The scattering length of the potential 1/(r(1 + r²)²) in the s wave, bounded by its Born series

In the continuum in three dimensions, H = −∇² + g v(r) (ħ = 1, mass ½), with v(r) = 1/(r(1 + r²)²). At zero energy and ℓ = 0 the radial function R approaches 1 − a/r. How tightly do N Born terms confine a at g = 25 and g = −1.9, and what changes with v divided by 1 + r²?

Bounds are rounded outwards (lower ones down, upper ones up), as is the limit on the eigenvalues x, but coefficients in formulas go to the nearest. Percentages, except shares of μ, come from the printed numbers.

In the Born series a = m₀g − m₁g² + m₂g³ − …, each order inserts v and the zero-energy Green function 1/max(r, s) once more. Piecewise Taylor polynomials enclose these nested integrals in 1.1 s:

m₀ = ∫ r² v dr = 1/2 = 0.5
m₁ ≈ 0.1963495, m₂ ≈ 0.09171257, m₃ ≈ 0.04392997, m₄ ≈ 0.02114964, m₅ ≈ 0.01019384, m₆ ≈ 0.004914589

These are moments of a positive measure μ on the eigenvalues x of the Birman–Schwinger kernel K = √v (−∇²)⁻¹ √v, and a = ∫ g dμ/(1 + gx). Here Tr K = π/4 ≈ 0.78540 and Tr K³ ≈ 0.11377, which exceeds each x³, so 0 < x < 1/2. For g > −2, Jensen's inequality for dμ shows that 0.500000g/(1 + 0.392699g) is below a for repulsion and above it for attraction. For x dμ it gives a ≤ 0.500000g − 0.196350g²/(1 + 0.467088g). For (1 − 2x)dμ, whose mean is (m₁ − 2m₂)/(m₀ − 2m₁) ≈ 0.120450, it gives a ≥ 0.141353g/(1 + 0.120450g) + 0.358647g/(1 + g/2). With m₀m₂ − m₁² ≈ 0.0073031, m₀m₃ − m₁m₂ ≈ 0.0039573 and m₁m₃ − m₂² ≈ 0.00021443, the two-point Gauss rule sharpens the first formula to (0.500000g + 0.0745794g²)/(1 + 0.541858g + 0.0293620g²). Decimals are shown rounded, while these formulas, the Born sums and the bounds use unrounded ones. The tables use such rules for N moments, fixing nodes at the ends of the range as needed (Radau, Lobatto), and gaps are relative to a as found by direct integration.

At g = 25 the series diverges, its radius being below m₀/m₁ ≈ 2.546:
N | Born sum | lower | upper | gap
1 | 12.50 | 0.92 | 12.5 | 586%
2 | −110.2 | 1.15 | 3.41 | 114%
3 | 1323 | 1.54 | 2.82 | 65%
4 | −15840 | 1.79 | 2.53 | 37%
5 | 190700 | 1.82 | 2.058 | 12%
6 | −2298000 | 1.958 | 2.046 | 4.5%
7 | 2.770×10⁷ | 1.960 | 1.9816 | 1.1%
Direct integration (uncertified) gives 1.9764, so the upper bound has 75% of the slack at N = 4.

At g = −1.9 the sector has no bound state, since 1.9 < 2:
N | Born sum | lower | upper | gap
1 | −0.9500 | −19.00 | −0.95 | 198%
2 | −1.659 | −15.13 | −3.74 | 125%
3 | −2.288 | −13.98 | −7.24 | 74%
4 | −2.860 | −13.09 | −8.90 | 46%
5 | −3.384 | −10.90 | −9.084 | 20%
6 | −3.864 | −9.33 | −9.09829 | 2.5%
7 | −4.303 | −9.110 | −9.098868 | 0.12%
Direct integration (uncertified) gives −9.098891, so the four-term sum misses by 69% and the Gauss rule by 2.2%.

With v divided by 1 + r²:
m₀ = ∫ r² v dr = 1/4 = 0.25
m₁ ≈ 0.07976700, m₂ ≈ 0.02875748, m₃ ≈ 0.01056599
Now Tr K = 3π/16 ≈ 0.58905 and Tr K² ≈ 0.14583, so 0 < x < 1/2.6. For g > −2.6, 0.0613010g/(1 + 0.117298g) + 0.188699g/(1 + 5g/13) ≤ a ≤ 0.250000g − 0.0797670g²/(1 + 0.360518g). At g = 25 that is 0.834 ≤ a ≤ 1.272, around the integrated 0.985, a gap of 44% instead of 65%. The Gauss rule (0.250000g + 0.0253632g²)/(1 + 0.420521g + 0.0191449g²) gives a ≥ 0.941. Numerically, the largest x is 1/2.708 instead of 1/2.074, and its share of μ 84% instead of 78%.